A one-dimensional cluster A₂BC with contact forces

The real line holds two bosons A of mass 2, one particle B of mass 5 and one particle C of mass 5. H = Σpᵢ²/2mᵢ + Σgᵢⱼδ(xᵢ − xⱼ) over six pairs (ħ = 1), where g(AA) = −3, g(AB) = −1, g(AC) = −2 and g(BC) = −4. Is A₂BC stable, and where is the bottom E of its spectrum?

Decimal bounds, including those on the margin of stability, are rounded outwards (lower ones down, upper ones up). Percentages come from the printed bounds.

A pair of reduced mass μ has the cusp exp(−κ|x|), with κ = −μg: κ(AA) = 3 × 1 = 3, κ(AB) = 1 × 10/7 = 10/7, κ(AC) = 2 × 10/7 = 20/7 and κ(BC) = 4 × 5/2 = 10. So A₂ is bound at −½ × 3 × 3 = −9/2, AB is bound at −½ × 10/7 × 1 = −5/7, AC is bound at −½ × 20/7 × 2 = −20/7 and BC is bound at −½ × 10 × 4 = −20.

Hall–Post: the internal kinetic energy is the sum of the pairs' relative ones with weights (mᵢ + mⱼ)/14, and each weight divides that pair's energy. That gives E ≥ −(9/2)/(2/7) − 2 × (5/7)/(1/2) − 2 × (20/7)/(1/2) − 20/(5/7) = −1625/28 ≥ −58.0358.

Barta: E is at least the least Hψ/ψ of any positive ψ. The product ψ of the six cusps cancels every δ, and decays in each gap at the rate a = Σκ of the pairs spanning it. With vᵢ = −∂ᵢ ln ψ/mᵢ, the six orderings up to reflection have
ordering | a | v | Hψ/ψ = −Σ½mv² | probability
AABC | 51/7, 60/7, 110/7 | −51/14, −9/14, −10/7, 22/7 | −2601/196 − 81/196 − 250/49 − 1210/49 = −4261/98 | 0.2139
AACB | 51/7, 60/7, 90/7 | −51/14, −9/14, −6/7, 18/7 | −2601/196 − 81/196 − 90/49 − 810/49 = −3141/98 | 0.2615
ABAC | 51/7, 121/7, 110/7 | −51/14, −2, 11/14, 22/7 | −2601/196 − 10 − 121/196 − 1210/49 = −4761/98 | 0.1061
ABCA | 51/7, 121/7, 51/7 | −51/14, −2, 2, 51/14 | −2601/196 − 10 − 10 − 2601/196 = −4561/98 | 0.2288
ACAB | 51/7, 121/7, 90/7 | −51/14, −2, 31/14, 18/7 | −2601/196 − 10 − 961/196 − 810/49 = −4381/98 | 0.1296
BAAC | 90/7, 121/7, 110/7 | −18/7, −31/14, 11/14, 22/7 | −810/49 − 961/196 − 121/196 − 1210/49 = −4581/98 | 0.0601
The least value, in ABAC, proves E ≥ −4761/98 ≥ −48.5817. The probabilities go as 1/Πa, and averaging with their unrounded values gives E ≤ −42.0881.

The v need not be a gradient. Squaring ∂ᵢ + mᵢvᵢ proves E ≥ −max Σ½mv² whenever the separation speeds of two neighbours, before and after their exchange, add up to at least −2g: 6 for AA, 2 for AB, 4 for AC and 8 for BC. The optimum rounds to this, with v reversed and negated in mirror images.
ordering | v | Σ½mv²
AABC | −3.89, −0.89, −1.15, 3.05 | 42.4867
AACB | −4.17, −1.17, −0.83, 2.97 | 42.5323
ABAC | −3.44, −1.8, 0.46, 2.99 | 42.49545
ABCA | −3.27, −2.03, 1.97, 3.44 | 42.531
ACAB | −3.75, −1.83, 1.83, 2.59 | 42.5539
BAAC | −2.47, −2.11, 0.89, 2.97 | 42.5487
In ABCA, for instance, AB has 1.24 + 0.76 = 2 with BACA, BC has 4 + 4 = 8 with ACBA and CA has 1.47 + 2.53 = 4 with ABAC. Hence E ≥ −42.5539.

For an upper bound, let the rate in a gap depend freely on the two groups that it separates: a = 7.3 for A–ABC, 13.5 for B–A₂C, 15.4 for C–A₂B, 9.5 for A₂–BC and 17 for AB–AC.
ordering | probability, rounded to sum to 1 | v | Σ½mv² | contacts Σga
AABC | 0.2075 | −3.65, −1.1, −1.18, 3.08 | 41.73 | −21.9 − 9.5 − 61.6 = −93
AACB | 0.2368 | −3.65, −1.1, −0.8, 2.7 | 34.36 | −21.9 − 19 − 54 = −94.9
ABAC | 0.1160 | −3.65, −1.94, 0.8, 3.08 | 47.09 | −7.3 − 17 − 30.8 = −55.1
ABCA | 0.2447 | −3.65, −1.94, 1.94, 3.65 | 45.46 | −7.3 − 68 − 14.6 = −89.9
ACAB | 0.1323 | −3.65, −1.94, 1.75, 2.7 | 44.02 | −14.6 − 34 − 13.5 = −62.1
BAAC | 0.0627 | −2.7, −1.75, 0.8, 3.08 | 45.64 | −13.5 − 51 − 30.8 = −95.3
The unrounded entries give E ≤ −42.2840, and sums of 3, 8 and 24 such functions, with identical particles told apart and then symmetrized, give −42.3233, −42.3836 and −42.3958 (1.2 s).

Against E ≤ −42.3958, relative gaps are 37% for Hall–Post, 15% for Barta and 0.30% for the unrounded v, whose bound is −42.5222 (20 ms). Uncertified, the optimum's multipliers (and the trial state) give probability 0.265 (0.256) to ABCA, 0.209 (0.224) to AACB and 0.203 (0.205) to AABC, the trial state's three likeliest orderings, while ⟨δ⟩ is 4.44 (4.39) for AA, 4.51 (4.57) for AB, 5.06 (5.02) for AC and 10.62 (10.60) for BC.

The same bound on the fragments gives thresholds of at least −26.2494 for A + ABC, −49/2 for A₂ + BC, at least −13.7209 for B + A₂C, at least −7.3050 for C + A₂B and −25/7 for AB + AC. So A₂BC is stable, by at least 16.1464, or about 38% of |E|.